The vorticity at which a superconducting ring nucleates in a non-uniform field

The linearized Ginzburg–Landau operator H = (−i∇ − A)² acts on the continuum ring 2/3 < r < 1, with ∂ψ/∂r = 0 at r = 2/3 and ∂ψ/∂r = 0 at r = 1. The field is B = −4 + 12r², in the hole too, plus a line of 0.25 flux quanta at the centre, so A_φ = 0.25/r − 2r + 3r³. Which angular factor e^(imφ) has the lowest level E, and what is E?

Bounds, including those on the potential, are rounded outwards (lower ones down, upper ones up). Gaps come from the printed numbers.

The enclosed flux is Φ = 0.25 − 2r² + 3r⁴ quanta, and sector m has the potential (m − Φ)²/r². Since −5/108 ≤ Φ ≤ 1.25, any m < −1 or m > 2 has a higher potential everywhere than the nearer of those two, and can't be lowest. Put r = 2/3 + (1/3)x and call the radial function f(x). For f > 0 obeying the boundary conditions, a sector's lowest level lies within the range of Hf/f (Barta). When its numerator and denominator are expanded in x^j(1 − x)^(n − j), with n the larger degree, Hf/f is a weighted mean of the ratios of their coefficients. Numerical solutions suggest separating the sectors at 0.6.

The potential alone exceeds 1.9 for m = −1.

m = 0: Hf = [−(46656 + 46656x + 11664x²)f″ − (23328 + 11664x)f′ + (25 − 320x + 304x² + 4288x³ + 7192x⁴ + 4864x⁵ + 1600x⁶ + 256x⁷ + 16x⁸)f]/(5184 + 5184x + 1296x²), with f′(1) = 0 and f′(0) = 0.
  f = 63 − 2x² + x⁴, f′ = −4x + 4x³,
  Hf/f = (188199 + 259776x − 447458x² − 382400x³ + 265889x⁴ + 297536x⁵ + 86720x⁶ + 10688x⁷ + 5000x⁸ + 4352x⁹ + 1568x¹⁰ + 256x¹¹ + 16x¹²)/(326592 + 326592x + 71280x² − 10368x³ + 2592x⁴ + 5184x⁵ + 1296x⁶).
The ratios are 188199/326592 ≈ 0.576, 2518164/4245696 ≈ 0.593, 14831212/25218864 ≈ 0.588, 50834480/90515232 ≈ 0.562, 112710224/218667600 ≈ 0.515, 169742976/374642496 ≈ 0.453, 177438972/466864560 ≈ 0.380, 129797352/426464352 ≈ 0.304, 67121235/283483152 ≈ 0.237, 25619436/133773120 ≈ 0.192, 7952256/42552864 ≈ 0.187, 2019816/8195904 ≈ 0.246, 290142/723168 ≈ 0.401, all below 0.6.

m = 1: Hf = [−(46656 + 46656x + 11664x²)f″ − (23328 + 11664x)f′ + (12769 − 7232x − 15248x² − 2624x³ + 6328x⁴ + 4864x⁵ + 1600x⁶ + 256x⁷ + 16x⁸)f]/(5184 + 5184x + 1296x²).
  f = 39 + 4x² − 4x³ + x⁴, f′ = 8x − 12x² + 4x³,
  Hf/f = (124743 + 277824x + 109588x² − 415620x³ + 40873x⁴ + 232960x⁵ + 82960x⁶ + 1504x⁷ − 6104x⁸ − 512x⁹ + 640x¹⁰ + 192x¹¹ + 16x¹²)/(202176 + 202176x + 71280x² − 10368x⁴ + 1296x⁶).
The ratios are 124743/202176 ≈ 0.62, 1774740/2628288 ≈ 0.68, 11398690/15638832 ≈ 0.73, 43404040/56311200 ≈ 0.77, 108820498/136633392 ≈ 0.80, 189226560/235312128 ≈ 0.80, 234576744/294895728 ≈ 0.80, 210079512/270918432 ≈ 0.78, 136335591/181057680 ≈ 0.75, 63614700/85836672 ≈ 0.74, 20741022/27400032 ≈ 0.76, 4346784/5287680 ≈ 0.82, 449064/466560 ≈ 0.96, all above 0.6.

m = 2: Hf = [−(46656 + 46656x + 11664x²)f″ − (23328 + 11664x)f′ + (48841 − 14144x − 30800x² − 9536x³ + 5464x⁴ + 4864x⁵ + 1600x⁶ + 256x⁷ + 16x⁸)f]/(5184 + 5184x + 1296x²).
  f = 8 + 3x² − 2x³, f′ = 6x − 6x²,
  Hf/f = (110792 + 26816x + 459995x² − 6450x³ − 20400x⁴ + 71904x⁵ + 48264x⁶ + 5712x⁷ − 4800x⁸ − 2432x⁹ − 464x¹⁰ − 32x¹¹)/(41472 + 41472x + 25920x² + 5184x³ − 6480x⁴ − 2592x⁵).
The ratios are 110792/41472 ≈ 2.67, 1245528/497664 ≈ 2.50, 6821715/2721600 ≈ 2.51, 23620905/8947584 ≈ 2.64, 56267100/19630512 ≈ 2.87, 95205348/30143664 ≈ 3.16, 115592994/33015600 ≈ 3.50, 100312182/25758000 ≈ 3.89, 61001748/14008464 ≈ 4.35, 24829740/5050512 ≈ 4.92, 6108291/1084752 ≈ 5.63, 688905/104976 ≈ 6.56, all above 0.6.

So the ground state has m = 0. Polynomials fitted to flatten Hf/f about the numerical energies, checked exactly, for it and for m = 1, which lies about 0.392 higher:
degree | E ≥ | E ≤ | m = 1 level ≥ | ≤ | E's gap/splitting | seconds
3 | 0.18 | 0.86 | 0.55 | 1.32 | 1.7 | 0.01
4 | 0.31 | 0.47 | 0.72 | 0.85 | 0.41 | 0.02
6 | 0.3852 | 0.3863 | 0.77759 | 0.77825 | 0.0028 | 0.02
8 | 0.385766 | 0.385796 | 0.777912 | 0.777925 | 7.7e-5 | 0.03
11 | 0.385781085 | 0.385781117 | 0.777918104 | 0.777918152 | 8.2e-8 | 0.06

The candidate sectors' lowest levels are about 2.902 (m = −1), 0.386 (m = 0), 0.778 (m = 1) and 4.029 (m = 2). The commutator bound H ≥ B would claim 4/3, which is false here: it omits a boundary term.

The lowest sector as B is scaled, with the flux line fixed:
factor | m | lower | upper
0.3 | 0 | 0.1353 | 0.1354
0.55 | 0 | 0.2011 | 0.2012
0.85 | 0 | 0.3148 | 0.3149
1 | 0 | 0.3857 | 0.3858
1.1 | 0 | 0.4382 | 0.4383